Weighted clusters for the spin-1/2 XY model on the anisotropic honeycomb lattice, J = (1, 0.6), Δ = 0

Spins 1/2 sit on the infinite anisotropic honeycomb lattice. Its 2D cell has two sites (A1, A2), and A2(−1,0) is A2 shifted by (−1,0) cells. Each cell's three bonds form two symmetry classes:
class 1, J₁ = 1: A1–A2, A1–A2(−1,0) (making chains)
class 2, J₂ = 0.6: A1–A2(0,−1) (making dimers)
H = Σ J (SˣᵢSˣⱼ + SʸᵢSʸⱼ + Δ SᶻᵢSᶻⱼ) counts each bond once, with Δ = 0 and ħ = 1. Bound the ground-state energy per site, e.

Bounds are rounded outwards (lower ones down, upper ones up). Unless stated otherwise, gaps and percentages come from the printed numbers.

Let t₁, t₂ be the means of ⟨SˣSˣ + SʸSʸ⟩ over each class and z₁, z₂ those of ⟨SᶻSᶻ⟩ over each class. Then e = t₁ + 0.3 t₂. One bond splits by its total Sᶻ, with levels −0.5, 0.5, 0 in class 1; −0.3, 0.3, 0 in class 2. Term by term, e ≥ −0.5 − (1/2) × 0.3 = −0.6500.

Any state bounds e from above. These repeat a unit along the given cell vectors, perhaps with commuting or disjoint gates on top, so that interval arithmetic can evaluate them on the infinite lattice.
optimized unit | repeated by | e ≤
two unentangled spins | (1,0) (0,1) | −0.325 + 10⁻⁶
two spins with 3 commuting gates exp(−iθSᶻSᶻ), one a bond, in local axes | (1,0) (0,1) | −0.3658
one 16-site cluster | (3,−2) (1,2) | −0.3634
one 16-site cluster joined by four 4-site gates | (3,−2) (1,2) | −0.3717

For Anderson's cluster bound, spread one cell's total couplings, 2 for t₁, 0.6 for t₂, 0 for z₁ and 0 for z₂, over the matching terms in a cluster, to make an operator W. Averaged over its symmetry copies, ⟨W⟩ = 2e in the ground state, so e ≥ λ/2 for its lowest eigenvalue λ. The weights can be tuned, and other terms added with weights that cancel over equivalent places, since neither changes that average. These are six of 44 clusters tried with tuned weights, each the best trade-off of bound and simplicity in its size range, except V, picked as a weaker contrast:
I, a class-2 bond with three of its four neighbours: A1, A2(0,−1), A1(0,−1), A1(1,−1), A2(−1,0)
II, a class-2 bond with its four neighbours and one further site: A1, A2(0,−1), A1(0,−1), A1(1,−1), A2(−1,0), A2, A1(−1,0)
III, A1 with its three neighbours and five further sites: A1, A2(0,−1), A2, A2(−1,0), A1(0,1), A1(−1,1), A2(−1,1), A1(1,0), A1(−1,0)
IV, a hexagon with its six neighbours: A1, A2, A1(1,0), A2(1,−1), A1(1,−1), A2(0,−1), A1(0,1), A2(1,−2), A1(0,−1), A2(1,0), A2(−1,0), A1(2,−1)
V, a hexagon with two of its six neighbours and four further sites: A1, A2, A1(1,0), A2(1,−1), A1(1,−1), A2(0,−1), A1(0,1), A2(1,−2), A2(0,1), A2(−1,1), A1(1,−2), A1(2,−2)
VI, a class-2 bond with its four neighbours and eight further sites: A1, A2(0,−1), A2, A1(0,−1), A2(−1,0), A1(1,−1), A1(1,0), A1(−1,0), A2(1,−1), A2(−1,−1), A1(0,1), A1(−1,1), A2(0,−2), A2(1,−2)

The table has certified lower bounds on e, with the number of free weights in brackets. The gap is from a row's best bound to the best trial state's energy, relative to that energy's magnitude, 0.3717.
cluster | sites | bonds by class | equal weights | tuned weights | added pair terms | added four-site terms | gap | seconds
I | 5 | 3+1 | −0.4350 | −0.4197 (4) | −0.4127 (8) | −0.4126 (15) | 11% | 0.1
II | 7 | 5+1 | −0.4140 | −0.4022 (8) | −0.3986 (24) | −0.3985 (131) | 7.2% | 0.7
III | 9 | 6+3 | −0.4092 | −0.3950 (6) | −0.3899 (18) | not run | 4.9% | 0.6
IV | 12 | 8+4 | −0.4077 | −0.3889 (4) | −0.3855 (14) | not run | 3.7% | 2
V | 12 | 8+4 | −0.4110 | −0.4052 (4) | −0.3959 (14) | not run | 6.5% | 2
VI | 14 | 8+7 | −0.3987 | −0.3872 (6) | −0.3835 (22) | not run | 3.2% | 7
On VI, tuned weights close 43% of the gap from −0.3987 and added pair terms 14%. The 9 sites of III beat the 12 of V by 0.006.

Number the sites of IV from 1 to 12. Each row's terms share its weight evenly.
for | terms | equal weight | mean in a ground state of that W | tuned weight
t₁ | 1–2, 2–3, 4–5, 5–6 | 1 | −0.252 | 1.65
t₁ | 1–11, 3–10, 4–12, 6–9 | 1 | −0.404 | 0.35
t₂ | 1–6, 3–4 | 0.3 | −0.170 | 0.53
t₂ | 2–7, 5–8 | 0.3 | −0.362 | 0.07
z₁ | 1–2, 2–3, 4–5, 5–6 | 0 | −0.055 | −0.45
z₁ | 1–11, 3–10, 4–12, 6–9 | 0 | −0.158 | 0.45
z₂ | 1–6, 3–4 | 0 | −0.019 | −0.13
z₂ | 2–7, 5–8 | 0 | −0.120 | 0.13
Equal weights let t₁ be −0.404 on 1–11 but −0.252 on the equivalent 1–2. Tuning gives these two terms the weights 0.088 and 0.41, and both means become −0.314 in a mixture of the tuned W's lowest states. For total Sᶻ = 0, 1, 2, 3, 4, W's lowest levels are −0.7777, −0.7727, −0.7540, −0.7012, −0.5670, and no other sector goes below the least of them. With these rounded weights, interval Cholesky factorization proves W ≥ −0.7777, so e ≥ −0.3889.

That optimum still tells apart operators that the lattice makes equivalent. Added terms equalize the sets (a), (b) and (c) in turn, each the best of up to four tried, using three of the ten further free weights.
set | added terms | mean just before its turn | weight
(a) | SˣSˣ + SʸSʸ on 1–4, 3–6 | −0.209 | 0.16
(a) | SˣSˣ + SʸSʸ on 7–10, 7–11, 8–9, 8–12 | −0.280 | −0.16
(b) | SˣSˣ + SʸSʸ on 2–5 | −0.209 | 0.051
(b) | SˣSˣ + SʸSʸ on 9–11, 10–12 | −0.268 | −0.051
(c) | Sᶻ₁Sᶻ₄, Sᶻ₃Sᶻ₆ | −0.013 | −0.056
(c) | Sᶻ₇Sᶻ₁₀, Sᶻ₇Sᶻ₁₁, Sᶻ₈Sᶻ₉, Sᶻ₈Sᶻ₁₂ | 0.005 | 0.056
The eight earlier weights are now 1.369, 0.631, 0.357, 0.243, −0.024, 0.024, 0.042, −0.042. With this rounding, W ≥ −0.7714, so e ≥ −0.3857, a gain of 0.0032. With unrounded weights, the three steps bring 62%, 26% and 12% of the gain. The table's −0.3855 comes from a separate certificate, with all 14 free weights tuned to seven decimals.

The best lower bound is the table's entry for VI with added pair terms, whose certificate isn't printed. So −0.3835 ≤ e ≤ −0.3717, which is 0.0467 to 0.0585 below the unentangled state's −0.325. Quantum Monte Carlo on 968 sites at temperature 1/40 gives an uncertified −0.3736 ± 0.0001, 84% of the way from the lower bound to the upper.
uncertified mean | optimum of cluster VI | best trial state | difference × coefficient in e
t₁ | −0.3097 | −0.2999 | 0.0098
t₂ | −0.2459 | −0.2394 | 0.0020
z₁ | −0.0776 | −0.0711 | 0.0000
z₂ | −0.0361 | −0.0319 | 0.0000
The last column adds up to 0.0118, which is cluster VI's gap.

Retuning cluster IV, without added terms, at other values of Δ gives these bounds, beside its uncertified means:
Δ | e ≥ | t₁ | t₂ | z₁ | z₂
−0.6 | −0.3429 | −0.30 | −0.27 | −0.05 | −0.03
−0.4 | −0.3558 | −0.30 | −0.26 | −0.06 | −0.03
−0.2 | −0.3712 | −0.31 | −0.26 | −0.07 | −0.04
0.2 | −0.4089 | −0.32 | −0.24 | −0.09 | −0.04
0.4 | −0.4315 | −0.31 | −0.23 | −0.10 | −0.05
0.8 | −0.4854 | −0.30 | −0.20 | −0.13 | −0.07
Used as a trial state at another Δ, the original ground state has energy e + (z₁ + 0.3 z₂)(Δ), which can't be below that row's bound. Since e ≤ −0.3717, Δ = 0.8 gives z₁ + 0.3 z₂ ≥ (−0.4854 + 0.3717)/0.8 ≥ −0.143 and Δ = −0.6 gives z₁ + 0.3 z₂ ≤ (−0.3429 + 0.3717)/(−0.6) ≤ −0.048.